Ground state of 14 particles with the Yukawa repulsion exp(−4r)/r in a hard-walled ball

14 identical classical particles are confined to the ball ρ ≤ 1 in 3 dimensions. Each of the 91 pairs adds v = exp(−4r)/r, with r the straight-line distance. Enclose the lowest energy E₀ over all configurations.

Bounds are rounded outwards (lower ones down, upper ones up). Gaps come from the printed bounds.

The tangent in r² at r = 1.47 gives v ≥ 0.0084413 − 0.0030266r² (rounded outwards). All points lie in a ball of squared radius 1, so Σ_pairs r² ≤ 196, and E₀ ≥ 0.174.

The best of 600 numerical descents (point group D6d), with its particles grouped by ρ, and with distances and energies from the unrounded positions:
particles | ρ | nearest r | Σv within
14 | 1 | 0.89 to 1.05 | 0.802
The total, verified and rounded up, gives E₀ ≤ 0.802.

Let K(x, x′) = Σ_m K_m(ρ, ρ′) P_m(cos γ), with Legendre polynomials of the angle γ at the centre. If each K_m is a positive semidefinite form in a few functions of ρ, then Σ_ij K, with i = j included, is a sum of squares. Subtracting it and sharing the one-body terms among the pairs gives E₀ ≥ 91 min [v − 2K(x, x′) + W(x) + W(x′)] with W = −K(x, x)/13. With functions adapted to the trial configuration above, a semidefinite program picks K at sampled positions, and the minimum is then bounded rigorously on small cells that cover all positions. Its dual, the relaxed optimum, is a pair distribution that no configuration need have. The table gives its (uncertified) particle count and mean ρ. Gaps are relative to 14a|v′(a)| = 2.00, with a = 0.895 the median nearest distance.
functions for m = 0, 1, … | relaxed optimum | lower bound | gap | seconds
2 1 1 | 14 at 1 | 0.377 | 21% | 4.5
3 2 1 1 1 | 14 at 1 | 0.741 | 3.1% | 4.9
4 2 2 2 1 1 | 14 at 1 | 0.775 | 1.4% | 4.7
5 3 3 2 2 1 1 1 1 | 14 at 1 | 0.776 | 1.3% | 5.1
5 4 3 3 2 2 2 1 1 0 1 0 1 | 14 at 1 | 0.776 | 1.3% | 5.3

A harmonic costs nothing on a thin shell where its own sum vanishes. On the trial's largest row, the unrounded angles give Σ_ij P_m(cos γ) = 0, 0.17, 0, 0.15, 0, 35.2, 44.35, 0.17 for m = 1 to 8. Of the best kernel's gap of 0.026 (with shares from unrounded values), 20% is the trial's Σ_ij K, led by m = 2 (16%) and m = 4 (4%). Passing from sampled positions to whole cells loses 2%, and the rest is pairs above the minimum.

In all, 0.776 ≤ E₀ ≤ 0.802, a gap of 1.3% against the tangent's 31%.